A dilute three-dimensional Bose gas with a hard core and two repulsive steps

Spinless bosons fill space, with ħ = mass = 1 and a pair potential v(r) that is infinite for r < 0.3, 25 up to r = 0.8, 9 up to r = 1 and 0 beyond. We bound the ground-state energy per particle, e, in the thermodynamic limit, at the densities n = 0.00005, n = 2×10⁻⁸, n = 2×10⁻¹¹ and n = 2×10⁻¹³.

Bounds on e are rounded outwards (lower ones down, upper ones up), and the gaps between them come from the printed numbers. Each k² is rounded down.

Solve ∇²f = vf outwards, with sinh(κr)/r and cosh(κr)/r, κ = √v: κ = 5 gives f′/f = 3.818 at r = 0.8 and κ = 3 gives f′/f = 2.502 at r = 1. Matching 1 − a/r gives the scattering length a = 2.502/3.502 = 0.7144. Energies marked * are in units of the dilute limit, 2πna.

Dyson's lemma. If −∇²f + vf = k²f has f > 0 and f′ ≥ 0 up to R, then integrating along rays in the other particles' Voronoi cells gives H ≥ k²X/2, where X counts the particles with a neighbour within R. The others form a packing, so their share is at most √2/(nR³) (Hales), and e ≥ k²(1 − share)/2.

From above, take such an f with f′(b) just above 0, scaled to 1 from b on. Its product over pairs has e = (n/2)∫g(v − ½∇²ln f) (Jackson–Feenberg). The bracket is nonnegative, and as f ≤ 1 the pair distribution obeys g ≤ f²/(1 − h)², with h = n∫(1 − f²). So e ≤ e₂/(1 − h)², where e₂ = (n/2)∫(f′² + vf²).

Quantity | n = 0.00005 | n = 2×10⁻⁸ | n = 2×10⁻¹¹ | n = 2×10⁻¹³
na³ | 0.0000182 | 7.29×10⁻⁹ | 7.29×10⁻¹² | 7.29×10⁻¹⁴
R | 38 | 530 | 5500 | 26000
k² | 0.0000404 | 1.44×10⁻⁸ | 1.28×10⁻¹¹ | 1.21×10⁻¹³
packed share | 0.515 | 0.475 | 0.425 | 0.4023
e* ≥ | 0.0436 | 0.0421 | 0.0409 | 0.0402
b | 15 | 200 | 2000 | 8000
h | 0.0207 | 0.0014414 | 0.000144 | 0.0000230
e₂* | 1.0601 | 1.0042990 | 1.00043 | 1.0001
e* ≤ | 1.1054 | 1.0073 | 1.0008 | 1.0002

Cells (Lieb–Yngvason). In Neumann cells of side ℓ, keep a share η of the kinetic energy, with gap Δ = ηπ²/(2ℓ²), and turn the rest into UX, with U = (1 − η)k²/2. In the constant state |0⟩ of p particles, let q be the chance that a pair is within R, and q₀ ≤ 1 its value without walls. Then ⟨X⟩ ≥ x = p(q/q₀)(1 − (1 − q₀)^(p−1)), and counting pairs gives ⟨X²⟩/⟨X⟩ ≤ w = min(p, p(p − 1)q[2 + (p − 2)(4q₀ + (p − 3)q)]/x). Since X ≥ X|0⟩⟨0|X/⟨X⟩, the cell's energy Eₚ is at least the smaller root of E² − (Δ + Uw)E + ΔUx, and E₁ = 0. If Eₚ ≥ μp − c up to a p at which Eₚ ≥ μp, superadditivity extends that to all p, and e ≥ μ − c/(nℓ³). The tables show a few p, and their x, w and Eₚ* use unrounded inputs.

n = 0.00005: ℓ = 35, R = 15, k² = 0.000693 and η = 0.33 give Δ* = 5.92, U* = 1.03 and q = 0.1929. Take μ* = 0.2998.
p | 2 | 4 | 6
x | 0.3857 | 1.635 | 3.035
w | 2.000 | 4.000 | 6.000
Eₚ* | 0.3075 | 1.120 | 1.800
Eₚ* − μ*p | −0.2921 | −0.0792 | 0.0012
The worst of all p ≤ 6 is p = 1, so e* ≥ 0.2998 − 0.2998/2.14375, which certifies 0.159.

n = 2×10⁻⁸: ℓ = 630, R = 130, k² = 9.85×10⁻⁷ and η = 0.25 give Δ* = 34.6, U* = 4.11 and q = 0.02885. Take μ* = 0.6750.
p | 2 | 5 | 9 | 13
x | 0.05769 | 0.5458 | 1.828 | 3.692
w | 2.000 | 2.764 | 4.819 | 8.279
Eₚ* | 0.1926 | 1.758 | 5.298 | 8.779
Eₚ* − μ*p | −1.1574 | −1.617 | −0.777 | 0.004
The worst of all p ≤ 13 is p = 5, so e* ≥ 0.6750 − 1.617/5.00094, which certifies 0.351.

n = 2×10⁻¹¹: ℓ = 8600, R = 1100, k² = 1.61×10⁻⁹ and η = 0.15 give Δ* = 111, U* = 7.62 and q = 0.007558. Take μ* = 1.075.
p | 2 | 6 | 12 | 25 | 37
x | 0.01512 | 0.2228 | 0.9551 | 4.106 | 8.666
w | 2.000 | 2.270 | 3.166 | 7.324 | 14.20
Eₚ* | 0.1014 | 1.487 | 6.274 | 24.41 | 41.27
Eₚ* − μ*p | −2.0486 | −4.963 | −6.626 | −2.465 | 1.495
The worst of all p ≤ 37 is p = 12, so e* ≥ 1.075 − 6.626/12.72112, which certifies 0.554.

n = 2×10⁻¹³: ℓ = 48000, R = 4700, k² = 2.06×10⁻¹¹ and η = 0.1 give Δ* = 239, U* = 10.3 and q = 0.003513. Take μ* = 1.314.
p | 2 | 11 | 22 | 46 | 69
x | 0.007027 | 0.3797 | 1.561 | 6.678 | 14.49
w | 2.000 | 2.437 | 3.795 | 10.17 | 21.15
Eₚ* | 0.06679 | 3.596 | 14.61 | 57.49 | 99.99
Eₚ* − μ*p | −2.56121 | −10.858 | −14.298 | −2.954 | 9.324
The worst of all p ≤ 69 is p = 22, so e* ≥ 1.314 − 14.298/22.1184, which certifies 0.667.

Result | n = 0.00005 | n = 2×10⁻⁸ | n = 2×10⁻¹¹ | n = 2×10⁻¹³
e* ≥, cells reoptimized for Temple's Ux(Δ − Uw)/(Δ − Ux) | 0.136 | 0.309 | 0.538 | 0.659
best gap/upper bound | 86% | 65% | 45% | 33%